Slowest relaxation of exchange of quanta between equally spaced levels

N particles react by
A + C ⇌ 2B, k = 9 forward, 1 back
A + D ⇌ B + C, k = 3 forward, 1 back
A + E ⇌ B + D, k = 1 forward, 1 back
A + E ⇌ 2C, k = 1 forward, 3 back
B + D ⇌ 2C, k = 1 forward, 3 back
B + E ⇌ C + D, k = 1 forward, 9 back
C + E ⇌ 2D, k = 1 forward, 3 back
at rates k·nn′/N, or k·n(n − 1)/N for like reactants. Bound the master equation's least nonzero decay rate Δ, over all compositions, as N → ∞.

All bounds are rounded outwards (lower ones down, upper ones up). The percentage width comes from the printed bounds.

Write dp/dt = −Hp/N. Detailed balance holds at A:B:C:D:E = 1:3:1:1:3, so H is similar to a sum of positive terms hᵢⱼ, one for each pair of particles. It conserves n(B) + 2n(C) + 3n(D) + 4n(E). Two particles: H = [[9,−2], [−9,2]] on AC,BB; H = [[3,−1], [−3,1]] on AD,BC; H = [[2,−1,−6], [−1,2,−6], [−1,−1,12]] on AE,BD,CC; H = [[1,−9], [−1,9]] on BE,CD; H = [[1,−6], [−1,6]] on CE,DD; and H = 0 on any other pair. So a pair term has norm 13.

Upper bounds. The fractions obey a′ = −9ac − 3ad − 2ae + b² + bc + bd + 3c², b′ = 18ac + 3ad + ae − 2b² − bc − 2bd − be + 3c² + 9cd, c′ = −9ac + 3ad + 2ae + b² − bc + 2bd + be − 12c² − 9cd − ce + 3d², d′ = −3ad + ae + bc − 2bd + be + 3c² − 9cd + 2ce − 6d², e′ = −2ae + bd − be + 3c² + 9cd − ce + 3d². Near an equilibrium, linear observables are eigenfunctions up to an error of order 1/√N, so each nonzero eigenvalue x of the linearized dynamics is at least Δ. Among the species present, its matrix is minus the Jacobian. For absent species it is instead minus the rate matrix of one such particle in that background, which counts as lost when a reaction leaves two of them. A search for equilibria with low x gave these examples. By composition A:B:C:D:E,
1:0:0:0:0 has [[0,0,0,0,0], [0,0,0,0,0], [0,0,9,0,0], [0,0,0,3,0], [0,0,0,0,2]], x²(x − 2)(x − 3)(x − 9) = 0, so Δ ≤ 2.
0:0:0:0:1 has [[2,0,0,0,0], [0,1,0,0,0], [0,0,1,0,0], [0,0,0,0,0], [0,0,0,0,0]], x²(x − 1)²(x − 2) = 0, so Δ ≤ 1.
256:192:16:4:3 has [[162,−404,2016,576,512], [−303,795,−4548,−528,−64], [126,−379,2919,−1032,−688], [9,−11,−258,1344,−480], [6,−1,−129,−360,720]]/471, so Δ ≤ 1.380.
1:3:1:1:3 has [[18,−8,0,0,2], [−24,18,−30,−6,2], [0,−10,48,−6,−4], [0,−2,−6,30,−6], [6,2,−12,−18,6]]/9, x²(243x³ − 3240x² + 13632x − 18304) = 0, so Δ ≤ 3.010.
1:6:4:8:48 has [[156,−24,−21,−3,2], [−144,92,−108,−27,5], [−84,−72,231,−27,−4], [−24,−36,−54,147,−15], [96,40,−48,−90,12]]/67, x²(300763x³ − 2863982x² + 8852911x − 8926506) = 0, so Δ ≤ 2.473.

Lower bounds. H² sums products of pair terms that coincide (≥ 0), share one particle (T) or are disjoint (R ≥ 0). If T + tR ≥ κH for n particles and some fixed t, averaging over the n-subsets of N particles gives T + tR(n − 3)/(N − 3) ≥ κH(N − 2)/(n − 2). For large N the left side is at most H², so Δ ≥ κ/(n − 2). For n = 3, κ is the least generalized eigenvalue away from the zero mode. On the classes of connected states on which H acts:
AAC,ABB: H = [[18,−2], [−18,2]], T = [[162,−18], [−162,18]], κ = 9
AAD,ABC,BBB: H = [[6,−1,0], [−6,10,−6], [0,−9,6]], T = [[18,−12,6], [−72,57,−30], [54,−45,24]], κ² − 7κ + 3 = 0, κ = (7 − √37)/2
AAE,ABD,ACC,BBC: H = [[4,−1,−6,0], [−2,5,−6,−2], [−2,−1,30,−2], [0,−3,−18,4]], T = [[8,−5,−120,14], [−10,16,−84,2], [−40,−14,600,−44], [42,3,−396,28]], 4κ³ − 84κ² + 39κ + 676 = 0, κ = −2.483
ABE,ACD,BBD,BCC: H = [[3,−9,−2,−6], [−1,21,−2,−2], [−1,−9,6,−6], [−1,−3,−2,14]], T = [[5,−90,8,6], [−10,273,−26,−44], [4,−117,24,−18], [1,−66,−6,56]], 32κ³ − 562κ² + 1918κ − 989 = 0, κ = 0.6266
ACE,ADD,BBE,BCD,CCC: H = [[12,−6,−2,−1,−18], [−1,12,0,−1,0], [−9,0,4,−9,0], [−1,−6,−2,12,−18], [−1,0,0,−1,36]], T = [[70,−96,−8,16,−612], [−16,90,4,−19,36], [−36,108,10,−45,324], [16,−114,−10,82,−612], [−34,12,4,−34,864]], 52κ⁴ − 2008κ³ + 20609κ² − 66536κ + 42852 = 0, κ = 0.8495
ADE,BCE,BDD,CCD: H = [[5,−1,−2,−6], [−3,3,−6,−18], [−1,−1,10,−6], [−1,−1,−2,30]], T = [[13,4,−16,−102], [12,15,6,−360], [−8,1,56,−138], [−17,−20,−46,600]], 4κ³ − 104κ² + 494κ − 325 = 0, κ = 0.7831
AEE,BDE,CCE,CDD: H = [[4,−1,−6,0], [−2,3,−6,−18], [−2,−1,14,−6], [0,−1,−2,24]], T = [[8,−3,−24,54], [−6,14,24,−270], [−8,4,56,−168], [6,−15,−56,384]], 14κ³ − 282κ² + 897κ − 740 = 0, κ = 1.392
BEE,CDE,DDD: H = [[2,−9,0], [−2,10,−18], [0,−1,18]], T = [[2,−18,162], [−4,39,−378], [2,−21,216]], κ² − 13κ + 3 = 0, κ = (13 − √157)/2
CEE,DDE: H = [[2,−6], [−2,6]], T = [[2,−6], [−2,6]], κ = 1
That proves nothing.
For n = 4, t = 1, κ is the least generalized eigenvalue away from the zero mode. On the worst classes of connected states on which H acts:
AAAE,AABD,AACC,ABBC,BBBB: H = [[6,−1,−6,0,0], [−3,8,−6,−2,0], [−3,−1,48,−2,0], [0,−6,−36,13,−12], [0,0,0,−9,12]], T + R = [[24,−10,−240,14,0], [−30,50,−168,−22,24], [−120,−28,1848,−98,24], [126,−66,−1764,232,−168], [0,54,324,−126,120]], 6κ⁴ − 327κ³ + 3806κ² − 6784κ − 23512 = 0, κ = −1.670
AABE,AACD,ABBD,ABCC,BBBC: H = [[5,−9,−2,−6,0], [−1,33,−2,−2,0], [−2,−18,9,−6,−3], [−2,−6,−2,32,−6], [0,0,−3,−18,9]], T + R = [[18,−180,−2,−114,42], [−20,834,−56,−104,18], [−2,−504,86,−66,−6], [−38,−312,−22,806,−174], [42,162,−6,−522,120]], 216κ⁴ − 11854κ³ + 181925κ² − 502964κ − 1306928 = 0, κ = −1.589
the 8 states connected to AAEE: κ = 0.3810
BEEE,CDEE,DDDE: H = [[3,−9,0], [−3,11,−18], [0,−2,18]], T + R = [[6,−36,162], [−12,80,−396], [6,−44,234]], κ² − 15κ + 8 = 0, κ = (15 − √193)/2
That proves nothing.

Lower bounds on Δ as n grows. Knabe's version uses only the n-particle gap ε and the pair term's norm, and the other columns are κ/(n − 2):
n | largest matrix | gap ε of H ≥ | Knabe (ε − 13)/(n − 2) | t = 0 | t = 1 | t = 100 | seconds
3 | 5 | 4 | none | fails (≈ −2.5) | fails (≈ −2.5) | fails (≈ −2.5) | 0.04
4 | 8 | 5.068 | none | fails (≈ −0.97) | fails (≈ −0.83) | fails (≈ −0.63) | 0.05
5 | 12 | 6.209 | none | fails (≈ −0.50) | fails (≈ −0.42) | fails (≈ −0.30) | 0.07
7 | 24 | 8.709 | none | 0.0980 | 0.205 | 0.356 | 0.2
10 | 55 | 12.61 | none | 0.423 | 0.423 | 0.423 | 0.5
15 | 150 | 15.46 | 0.189 | 0.489 | 0.489 | 0.489 | 2

So 0.489 ≤ Δ ≤ 1, a width of 51% of the upper bound. A worst state (uncertified) at n = 15, t = 100 has mean composition ≈0:4:<1:7:89%, against 0:0:0:0:100% for the best equilibrium above.